A wire network of eight cells at flux 3/8 per square

· · 1 2 ·
3 4 5 6 ·
3 7 8 6 6

Equal digits mark the unit squares of one cell, and thin wires follow the cells' outlines. With f = 3/8 flux quanta per square, bound the lowest eigenvalue λ of (−i d/ds − a)², where a is the vector potential along a wire and junctions are Kirchhoff. In a superconductor, λ sets the Little–Parks shift of Tc.

Bounds are rounded outwards (lower ones down, upper ones up). Percentages come from the printed bounds.

From the picture's lower left corner, the junctions are at A(3, 3), B(1, 2), C(2, 2), D(3, 2), E(4, 2), F(1, 1), G(2, 1), H(3, 1), I(1, 0), J(2, 0), K(3, 0). A ring of length P whose flux is δ from an integer costs at least (2πδ/P)². Share out each wire's kinetic energy among rings:

cells enclosed | wires | P | flux | level | share | share×level ≥
1 | AC AD CD | 4 | 3/8 | 9π²/256 | 1/4 | 0.0867
2 | AD AE DE | 4 | 3/8 | 9π²/256 | 1/4 | 0.0867
3 | BF BI FI | 6 | 3/4 | π²/144 | 1/4 | 0.0171
4 | BC BF CG FG | 4 | 3/8 | 9π²/256 | 1/4 | 0.0867
7 | FG FI GJ IJ | 4 | 3/8 | 9π²/256 | 1/4 | 0.0867
1, 2 | AC AE CD DE | 6 | 3/4 | π²/144 | 1/4 | 0.0171
2, 6 | AD AE DH EK HK | 10 | 3/2 | π²/100 | 1/2 | 0.0493
6, 8 | DE DH EK GH GJ JK | 10 | 3/2 | π²/100 | 1/2 | 0.0493
3, 4, 7 | BC BI CG GJ IJ | 8 | 3/2 | π²/64 | 1/4 | 0.0385
3, 7, 8 | BF BI FG GH HK IJ JK | 10 | 3/2 | π²/100 | 1/2 | 0.0493

No wire's shares may exceed 1 in all, and each wire collects share×level from every ring through it. The phase θ is for later.

wire | cells beside it | ℓ | θ = 2πf∫x dy | share used | cost per probability
AC | 1 | 2 | −3π/2 | 1/2 | 0.0867 + 0.0171 = 0.1038
AD | 1, 2 | 1 | −9π/4 | 1 | 0.0867 + 0.0867 + 0.0493 = 0.2227
AE | 2 | 2 | −3π | 1 | 0.0867 + 0.0171 + 0.0493 = 0.1531
BC | 4 | 1 | 0 | 1/2 | 0.0867 + 0.0385 = 0.1252
BF | 3, 4 | 1 | −3π/4 | 1 | 0.0171 + 0.0867 + 0.0493 = 0.1531
BI | 3 | 4 | 0 | 1 | 0.0171 + 0.0385 + 0.0493 = 0.1049
CD | 1, 5 | 1 | 0 | 1/2 | 0.0867 + 0.0171 = 0.1038
CG | 4, 5 | 1 | −3π/2 | 1/2 | 0.0867 + 0.0385 = 0.1252
DE | 2, 6 | 1 | 0 | 1 | 0.0867 + 0.0171 + 0.0493 = 0.1531
DH | 5, 6 | 1 | −9π/4 | 1 | 0.0493 + 0.0493 = 0.0986
EK | 6 | 5 | −27π/4 | 1 | 0.0493 + 0.0493 = 0.0986
FG | 4, 7 | 1 | 0 | 1 | 0.0867 + 0.0867 + 0.0493 = 0.2227
FI | 3, 7 | 1 | −3π/4 | 1/2 | 0.0171 + 0.0867 = 0.1038
GH | 5, 8 | 1 | 0 | 1 | 0.0493 + 0.0493 = 0.0986
GJ | 7, 8 | 1 | −3π/2 | 1 | 0.0867 + 0.0493 + 0.0385 = 0.1745
HK | 6, 8 | 1 | −9π/4 | 1 | 0.0493 + 0.0493 = 0.0986
IJ | 7 | 1 | 0 | 1 | 0.0867 + 0.0385 + 0.0493 = 0.1745
JK | 8 | 1 | 0 | 1 | 0.0493 + 0.0493 = 0.0986

The cheapest wire bounds the whole, so λ ≥ 0.0986, set by DH, EK, GH, HK and JK. From above, London's trial state has constant modulus. If its phase winds (0, 0, 1, 0, 1, 1, 0, 0) times around the cells, its loop currents 2πj obey Kirchhoff's equations, with lengths as resistances and winding − flux as the source:

4j₁ − j₂ − j₅ = −3/8
−j₁ + 4j₂ − j₆ = −3/8
6j₃ − j₄ − j₇ = 1 − 3/4
−j₃ + 4j₄ − j₅ − j₇ = −3/8
−j₁ − j₄ + 4j₅ − j₆ − j₈ = 1 − 3/8
−j₂ − j₅ + 8j₆ − j₈ = 1 − 9/8
−j₃ − j₄ + 4j₇ − j₈ = −3/8
−j₅ − j₆ − j₇ + 4j₈ = −3/8

Thus j ≈ (−0.11309, −0.13240, −0.00467, −0.12053, 0.05503, −0.04151, −0.15749, −0.12974), and Σj×(right side) ≈ 0.2834. Times 4π², over the total length 27, this gives λ ≤ 0.4144. The windings (1, 0, 1, 0, 0, 1, 0, 1) give the next-lowest value, 0.4222.

Solving on each wire gives an exact count. The levels below k² number Σ⌊kℓ/π⌋ plus the negative pivots of the Hermitian matrix with diagonal Σ cot kℓ and off-diagonals −Σexp(iθ)/sin kℓ.

Here every kℓ is below π, so only the pivots count.

k | pivots, A to K | count
0.4316 | 3.88, 4.19, 5.56, 6.56, 1.37, 4.77, 6.70, 4.65, 2.31, 3.73, 0.0015 | 0
0.4317 | 3.88, 4.18, 5.56, 6.56, 1.37, 4.77, 6.70, 4.65, 2.31, 3.73, −0.0026 | 1

The count gives 0.186278 ≤ λ ≤ 0.186365. The rings reach 53% of that upper bound, and London's exceeds it by 122%.

The three methods at this and other fields:

flux f | rings' bound, best shares | λ | London's bound | windings
1/16 | 0.0298 | 0.0456 to 0.0457 | 0.0467 | (0, 0, 0, 0, 0, 0, 0, 0)
1/8 | 0.0762 | 0.135 to 0.136 | 0.149 | (0, 0, 0, 0, 0, 1, 0, 0)
3/16 | 0.0870 | 0.154 to 0.155 | 0.218 | (0, 0, 1, 0, 0, 1, 0, 0)
1/4 | 0.0685 | 0.164 to 0.165 | 0.306 | (0, 0, 1, 0, 0, 1, 0, 0)
3/8 | 0.0986 | 0.186278 to 0.186365 | 0.415 | (0, 0, 1, 0, 1, 1, 0, 0)
1/2 | 0.136 | 0.196 to 0.197 | 0.411 | (0, 1, 1, 0, 1, 1, 1, 0)